Bounds on ground-state correlations in the Hubbard model on the frustrated diamond chain at n = 1

Spin-½ electrons move on an infinite one-dimensional lattice with sites A, B and C in each cell. Each cell's bonds, with the far end's cell offset in brackets, are of two types:
  α (sides): A–B, A–C, B–A(1), C–A(1), with t = 1
  β (short diagonals): B–C, with t = −1
Coordination numbers are 4 for A, and 3 for B and C.

  H = −Σ_bonds t T_ij + Σ_sites U d_i,

with T_ij = Σ_σ (c†_iσ c_jσ + h.c.), n_i = n_i↑ + n_i↓ and d_i = n_i↑ n_i↓. Here U = 12. There is n = 1 electron per site, and e is the ground-state energy per site. What can be proved about ⟨d(A0)⟩ and ⟨S(B0)·S(C0)⟩, with S_i the spin at i, and about other local means, in any ground state averaged over the translations and point symmetries of H? Sites are named by position, so B1 is site B of cell 1.

Bounds and proved ranges are rounded outwards (lower ends down, upper ends up), and a tiny safety margin can shift even round values. Percentages and ratios come from the printed numbers.

Averaging also over spin rotations changes none of the means bounded here. The state's expectation values (moments) have the given density, and obey four more kinds of constraint. Minimizing and maximizing a mean over all symmetric moments that do so is a semidefinite program, whose dual certifies the range.

Positivity: ⟨O†O⟩ ≥ 0 for every O on one bond, and for all linear combinations of the following. Operators are taken from windows: those of radius 0 to 2, counted in bonds, around the site B0 hold 1, 4 and 8 sites. The largest supplies c_i; b_i. That of radius 1 supplies S_i; {n_i, n_i²}; c_i c_i; c†_i c_j; c_i c_j; ñ_i c_j; S_i c_j; c†_i c_j c_j; S_i S_j; c†_i c_j c_k; S_i c_l; ñ_i c_l; ñ_i ñ_j c_k. Here a pair i, j is a bond; a triple i, j, k is any three connected sites; l is two bonds from i; ñ_i = n_i − 1; b_iσ = (2n_i,−σ − 1)c_iσ. Adjoints and all spin components are included. Positivity is also imposed for all O on the sites A0 B0 C0 A1. These involve 464 moments and give e ≥ −0.3202.

Energy: a ground state lies below every trial state. Uncorrelated sites, filled at random so as to minimize just the on-site terms, have energy 0. A Hartree–Fock state (local spins up to 0.49, a net spin of 0.17 per site) gives e ≤ −0.2189. A matrix-product state of bond dimension 16 gives e ≤ −0.2673. So the moments' energy is held below −0.2673.

Stationarity: ⟨[H, O]⟩ = 0 for every number-conserving O. A search among O of low degree gave 18 independent equations with no new moments, raising the bound to −0.3174. Of four simple examples, the three most violated without stationarity follow. We write P_ij = c†_i↑ c†_i↓ c_j↓ c_j↑ + h.c., X_ij = Σ_σ (c†_iσ c_jσ + h.c.) n_i,−σ, Y_ij = Σ_σ (c†_iσ c_jσ + h.c.)(n_i,−σ − n_j,−σ)², S_ij = ½ c†_i σ c_j + h.c. (σ being the Pauli matrices) and R_kij = c†_k↑ c†_k↓ (c_i↓ c_j↑ + c_j↓ c_i↑) + h.c.
O = Σ_σ c†_iσ c_jσ − h.c., with i = B1, j = A1, gives after merging equivalent terms
  −2⟨n(A1)⟩ + 2⟨n(B1)⟩ + ⟨T(A1,B1)⟩ − 12⟨X(A1,B1)⟩ + 12⟨X(B1,A1)⟩ + ⟨T(B1,C1)⟩ − ⟨T(A1,A2)⟩ + ⟨T(B0,B1)⟩ + ⟨T(C0,B1)⟩ = 0.
From the best trial state's unrounded means these terms are about −2.00, 2.00, 0.31, −1.77, 1.76, −0.33, −0.01, 0.02 and 0.02, which cancel to two decimals. Without stationarity, the moments found at the lowest and highest ⟨d(A0)⟩ make it 1.29 and −1.59.
O = Σ_σ n_i,−σ c†_iσ c_jσ − h.c., with i = A1, j = B1, gives after merging equivalent terms
  4⟨d(A1)⟩ − ⟨n(A1) n(B1)⟩ + 4⟨S(A1)·S(B1)⟩ + 2⟨P(A1,B1)⟩ + 5⟨X(A1,B1)⟩ − 6⟨X(B1,A1)⟩ + 6⟨Y(A1,B1)⟩ + ⟨X(A1,A2)⟩ − 0.5⟨n(A1) T(B1,C1)⟩ + 2⟨S(A1)·S(B1,C1)⟩ + ⟨R(A1,B1,C1)⟩ − 0.5⟨n(A1) T(B0,B1)⟩ + 2⟨S(A1)·S(B0,B1)⟩ + ⟨R(A1,B0,B1)⟩ − 0.5⟨n(A1) T(C0,B1)⟩ + 2⟨S(A1)·S(C0,B1)⟩ + ⟨R(A1,C0,B1)⟩ = 0.
Without stationarity, the moments found at the lowest and highest ⟨d(A0)⟩ make it −1.29 and 1.52.
O = Σ_σ n_i,−σ c†_iσ c_jσ − h.c., with i = B1, j = A1, gives after merging equivalent terms
  4⟨d(B1)⟩ − ⟨n(A1) n(B1)⟩ + 4⟨S(A1)·S(B1)⟩ + 2⟨P(A1,B1)⟩ − 6⟨X(A1,B1)⟩ + 6⟨X(B1,A1)⟩ + 6⟨Y(A1,B1)⟩ + ⟨X(B1,C1)⟩ + ⟨X(B0,B1)⟩ + ⟨X(C0,B1)⟩ + 0.5⟨n(B1) T(A1,C1)⟩ − 2⟨S(B1)·S(A1,C1)⟩ − ⟨R(B1,A1,C1)⟩ − 0.5⟨n(B1) T(A1,A2)⟩ + 2⟨S(B1)·S(A1,A2)⟩ + ⟨R(B1,A1,A2)⟩ = 0.
Without stationarity, the moments found at the lowest and highest ⟨d(A0)⟩ make it 0.16 and 0.02.

Stability: the state is a ground state of H − μN for some chemical potential μ, so ⟨O†[H − μN, O]⟩ ≥ 0. This is imposed for linear combinations of one-site operators from the window of radius 1. Since μ is unknown, they have to conserve N. For Hermitian O it is the sum rule ⟨[O, [H, O]]⟩ ≥ 0:
  O = d(A0) gives 4⟨X(A0,B0)⟩ ≥ 0;
  O = n(A0) gives 4⟨T(A0,B0)⟩ ≥ 0.

The table has the proved ranges as constraints are added, and then as some are weakened again.
constraints | ⟨d(A0)⟩ | ⟨S(B0)·S(C0)⟩ | seconds
single bonds and energy | 0.0000 to 0.4416 | −0.749 to 0.250 | <0.1
positivity and energy | 0.0059 to 0.0863 | −0.524 to 0.244 | 6
+ stationarity | 0.0114 to 0.0565 | −0.475 to 0.237 | 5
+ stability | 0.0114 to 0.0565 | −0.475 to 0.237 | 5
all four, with the mean-field ceiling −0.2189 | 0.0039 to 0.0728 | −0.713 to 0.240 | 6
no energy ceiling | 0.0000 to 0.8305 | −0.713 to 0.250 | 4
no energy ceiling and no stability | 0.0000 to 0.9797 | −0.713 to 0.250 | 4
For ⟨d(A0)⟩, stationarity narrows the range by 44%. With no ceiling it is 18 times as wide, and there stability cuts 15% of the range. For ⟨S(B0)·S(C0)⟩, stationarity narrows the range by 7.3%. With no ceiling it is 1.4 times as wide.

With all constraints, the proved ranges are these, beside uncertified values.
mean | bonds apart | proved range | best trial state | mean field
⟨n(A0)⟩ | 0 | 0.988 to 1.026 | 1.000 | 1.008
⟨n(B0)⟩ | 0 | 0.987 to 1.006 | 1.000 | 0.996
⟨d(A0)⟩ | 0 | 0.0114 to 0.0565 | 0.0241 | 0.0302
⟨d(B0)⟩ | 0 | 0.011 to 0.028 | 0.019 | 0.011
⟨T(B0,C0)⟩ | 1 | −0.495 to 0.013 | −0.325 | −0.008
⟨T(A0,B0)⟩ | 1 | 0.240 to 0.468 | 0.306 | 0.321
⟨T(A0,A1)⟩ | 2 | −0.215 to 0.278 | 0.010 | 0.007
⟨S(B0)·S(C0)⟩ | 1 | −0.475 to 0.237 | −0.239 | 0.237
⟨S(A0)·S(B0)⟩ | 1 | −0.451 to −0.115 | −0.236 | −0.240
⟨S(A0)·S(A1)⟩ | 2 | −0.458 to 0.236 | 0.109 | 0.224
⟨n(B0) n(C0)⟩ | 1 | 0.970 to 1.011 | 0.987 | 0.992
⟨n(A0) n(B0)⟩ | 1 | 0.973 to 0.999 | 0.988 | 0.991
⟨n(A0) n(A1)⟩ | 2 | 0.962 to 1.065 | 1.000 | 1.015
⟨P(B0,C0)⟩ | 1 | −0.012 to 0.021 | 0.013 | −0.0004
⟨P(A0,B0)⟩ | 1 | 0.008 to 0.022 | 0.011 | 0.013

The sign of the spin correlation is antiferromagnetic for ⟨S(A0)·S(B0)⟩, and left open for ⟨S(B0)·S(C0)⟩ and ⟨S(A0)·S(A1)⟩. The energy itself is known to 19% of the 0.2673 gained over the uncorrelated sites: −0.3174 ≤ e ≤ −0.2673.